Quantum Max Cut on a graph with 6 vertices and 7 edges, with weights

On 6 qubits, hᵢⱼ = (1 − SWAPᵢⱼ)/2 projects on a singlet. Bound the top eigenvalue λ of Σ w hᵢⱼ over the 7 edges:
w = 3 on 2–3, 2–4
w = 2 on 1–2
w = 1 on 3–4, 3–6, 4–5, 5–6

Bounds are rounded outwards (lower ones down, upper ones up). Percentages come from the printed bounds, and the share of λ that the matching achieves is rounded down.

Any state's score bounds λ from below. A maximum cut, {1,3,4,6} | {2,5}, misses 3–4, 3–6, and scores 10/2 as a product state. Singlets on the matching 2–4, 3–6 leave 1/4 on the other edges, and score 4 + 8/4 = 6.

From above, a star of d edges has Σh ≤ (d+1)/2, so the positive parts of 2⟨h⟩ − 1 form a fractional matching. Its dual, yᵢ + yⱼ ≥ w with y = 5/2 on {2} and 1/2 on {3,4,5,6} (0 elsewhere), gives λ ≤ (12 + 4.5)/2 = 8.25.

Squares of Hermitian operators are nonnegative, and expand by h² = h and {hᵢⱼ, hᵢₖ} = (hᵢⱼ + hᵢₖ − hⱼₖ)/2. Images are under (3 4)(5 6).
  (9 − 4h₁₂ − 5(h₂₃ + h₂₄))² = 81 − 36h₁₂ − 42.5(h₂₃ + h₂₄) − 10(h₁₃ + h₁₄) − 12.5h₃₄, weight 12
  (3 − 2(h₂₃ + h₃₆))² = 9 − 6(h₂₃ + h₃₆) − 2h₂₆, weight 12, 2 images
  (4 − 3h₃₆ − 2h₅₆)² = 16 − 12h₃₆ − 9h₅₆ − 3h₃₅, weight 12, 2 images
  (3 − 2(h₂₃ + h₂₄ + h₃₄))² = 9 − 6(h₂₃ + h₂₄ + h₃₄), weight 11
The weighted sum is ≥ 0, with constant 12×81 + 2×12×9 + 2×12×16 + 11×9 = 1671. Dropping non-edges, each coefficient of −h should reach 216w:
  1–2: 12×36 = 432
  2–3, 2–4: 12×42.5 + 12×6 + 11×6 = 648
  3–4: 12×12.5 + 11×6 = 216
  3–6, 4–5: 12×6 + 12×12 = 216
  5–6: 2×12×9 = 216
So λ ≤ 1671/216 < 7.7362.

Diagonalization certifies 7.11609 ≤ λ ≤ 7.11610. Measured from the lower end, the stars are 16% off and these squares 8.7%. At level k of a hierarchy, a semidefinite program finds the best sum of squares of degree-k polynomials in Paulis or swaps:
  Pauli level 1 (9 moments): λ ≤ 9.7458, 37% off
  swap level 1 (34 moments): λ ≤ 7.2242, 1.5% off
  Pauli level 2 (34 moments): λ ≤ 7.1233, 0.10% off
  swap level 2 (43 moments, 0.1 s): λ ≤ 7.11610, <0.001% off

Uncertified ⟨h⟩ at swap level 1 (in brackets, the top eigenstate), for one edge of each symmetry class: 0.70 (0.78) on 1–2, 0.59 (0.54) on 2–3, 0.24 (0.29) on 3–4, 0.72 (0.87) on 3–6, 0.59 (0.29) on 5–6. The relaxation puts 4.073 on the 10 pairs within {2…6}, where a total spin ≥ 1/2 allows (5 − 1)(5 + 3)/8 = 4. That constraint alone gives 7.1935, closing 28% of the gap.

Total spin 3 scores 0. For each lower total spin S, the top eigenvalue, and its bound from swap level 1 with ⟨hS²⟩ = S(S+1)⟨h⟩ imposed:
  S = 2, irrep [5,1], dimension 6 − 1 = 5: x/2 ≈ 5.519, where x³ − 15x² + 47x − 36 = 0; bound 5.519
  S = 1, irrep [4,2], dimension 15 − 6 = 9: x/2 ≈ 6.984, where x⁴ − 35x³ + 434x² − 2257x + 4167 = 0; bound 7.015
  S = 0, irrep [3,3], dimension 20 − 15 = 5: x/2 ≈ 7.116, where x³ − 30x² + 275x − 720 = 0; bound 7.117
Only S = 0 has a bound reaching λ.

By the printed squares alone, the matching achieves 6/7.7362 ≥ 77.5% of λ.